Ranking 4 shapes of H₇⁶⁺

Shape I: Sites 1–7 are fixed at (0,0,0), (0,0,2), (0,1,1), (1,1,2), (2,0,2), (2,1,1) and (2,2,2), in units of 2.8/√2.
Shape II: Sites 1–7 are fixed at (0,1,0), (1,0,0), (1,1,1), (1,2,0), (2,0,1), (2,2,1) and (3,1,1), in units of 2.8/√2.
Shape III: Sites 1–7 are fixed at (0,1,1), (1,0,1), (1,1,0), (2,1,1), (3,1,0), (3,2,1) and (4,1,1), in units of 2.8/√2.
Shape IV: Sites 1–7 are fixed at (0,1,1), (1,1,0), (1,1,2), (2,0,0), (2,0,2), (2,1,1) and (3,2,1), in units of 2.8/√2.
Each site holds a proton. An electron in ℝ³ has H = −½Δ − Σ Zᵢ/rᵢ in atomic units, Zᵢ being the 7 charges and rᵢ its distances to them. How do I, II, III and IV rank by the ground energy E, and by E + U with the nuclear repulsion U?

Bounds are rounded outwards (lower ones down, upper ones up). Differences and the percentage come from the printed bounds.

First, each one's point group, its repulsion, and the upper bound from an atomic orbital exp(−Zᵢrᵢ) on the best site:
I (C₁): U = 9/2.8 + 4/√15.68 + 5/√23.52 + 2/5.6 + 1/√47.04 is in [5.75836, 5.75837]. Site 4 feels the potential 5/2.8 + 1/4.85 ≈ 1.99, and gives E ≤ −2.46.
II (Cs): U = 11/2.8 + 3/√15.68 + 6/√23.52 + 1/√39.2 is in [6.08308, 6.08309]. Site 3 feels the potential 5/2.8 + 1/3.96 ≈ 2.04, and gives E ≤ −2.51.
III (C₂): U = 10/2.8 + 3/√15.68 + 2/√23.52 + 1/5.6 + 4/√39.2 + 1/√62.72 is in [5.68515, 5.68516]. Site 4 feels the potential 4/2.8 + 2/3.96 ≈ 1.93, and gives E ≤ −2.41.
IV (Cs): U = 9/2.8 + 3/√15.68 + 8/√23.52 + 1/√39.2 is in [5.78119, 5.78120]. Site 6 feels the potential 5/2.8 + 1/3.96 ≈ 2.04, and gives E ≤ −2.51.

By Lieb's monotonicity theorem, E can't fall if none of the 21 distances shrinks.
E(II) ≤ E(IV): sending II's sites 1–7 to IV's 7, 4, 6, 5, 2, 3, 1 stretches R₁₂ from 2.8 to 4.85 and R₁₄ from 2.8 to 4.85.

Write E = −k²/2. Relative to −½Δ + k²/2, each k/rᵢ has the eigenvalue 1/n on the nth shell of Sturmians (hydrogen orbitals with exponent k) about its site. Raising these to 1/(N+1) past shell N can only strengthen the attraction, and dropping them only weaken it, so finite matrices enclose E (Birman–Schwinger). The table has these enclosures, and how many of the 6 pairs they order.
N | I | II | III | IV | by E | by E+U | time
2 | [−4.52, −1.33] | [−4.52, −1.38] | [−4.52, −1.31] | [−4.52, −1.32] | 0 | 0 | 0.2 s
4 | [−2.79, −2.14] | [−2.82, −2.25] | [−2.76, −2.03] | [−2.78, −2.16] | 0 | 0 | 0.3 s
6 | [−2.62, −2.49] | [−2.686, −2.599] | [−2.56, −2.40] | [−2.632, −2.546] | 1 | 3 | 0.7 s
8 | [−2.596, −2.562] | [−2.668, −2.640] | [−2.531, −2.489] | [−2.614, −2.584] | 5 | 3 | 2.5 s

N = 8 leaves open I/IV in E, and I/III, I/IV, III/IV in E + U. The ground state is invariant under its point group, and the same shells give a floor ρ under the second invariant level. So an invariant Gaussian trial function with variance σ² has Temple's E ≥ ⟨H⟩ − σ²/(ρ − ⟨H⟩).
I: 791 functions (53 s) give E ≤ ⟨H⟩ ≤ −2.583538 and σ² ≤ 3.59×10⁻⁵; with ρ = −2.31, E(I) ≥ −2.583538 − 3.59×10⁻⁵/0.273538 ≥ −2.58367.
III: 408 functions (27 s) give E ≤ ⟨H⟩ ≤ −2.516547 and σ² ≤ 4.00×10⁻⁵; with ρ = −2.13, E(III) ≥ −2.516547 − 4.00×10⁻⁵/0.386547 ≥ −2.51666.
IV: 472 functions (35 s) give E ≤ ⟨H⟩ ≤ −2.602350 and σ² ≤ 3.87×10⁻⁵; with ρ = −2.25, E(IV) ≥ −2.602350 − 3.87×10⁻⁵/0.35235 ≥ −2.60246.

With the best bounds above, the differences in E are IV − II in [0.037, 0.066], I − IV in [0.01868, 0.01893] and III − I in [0.06687, 0.06713]. So II < IV < I < III. The widest enclosure is 23% of the least difference between II and III, 0.12334. The differences in E + U are I − III in [0.00607, 0.00635], IV − I in [0.00389, 0.00416] and II − IV in [0.236, 0.265]. So III < I < IV < II.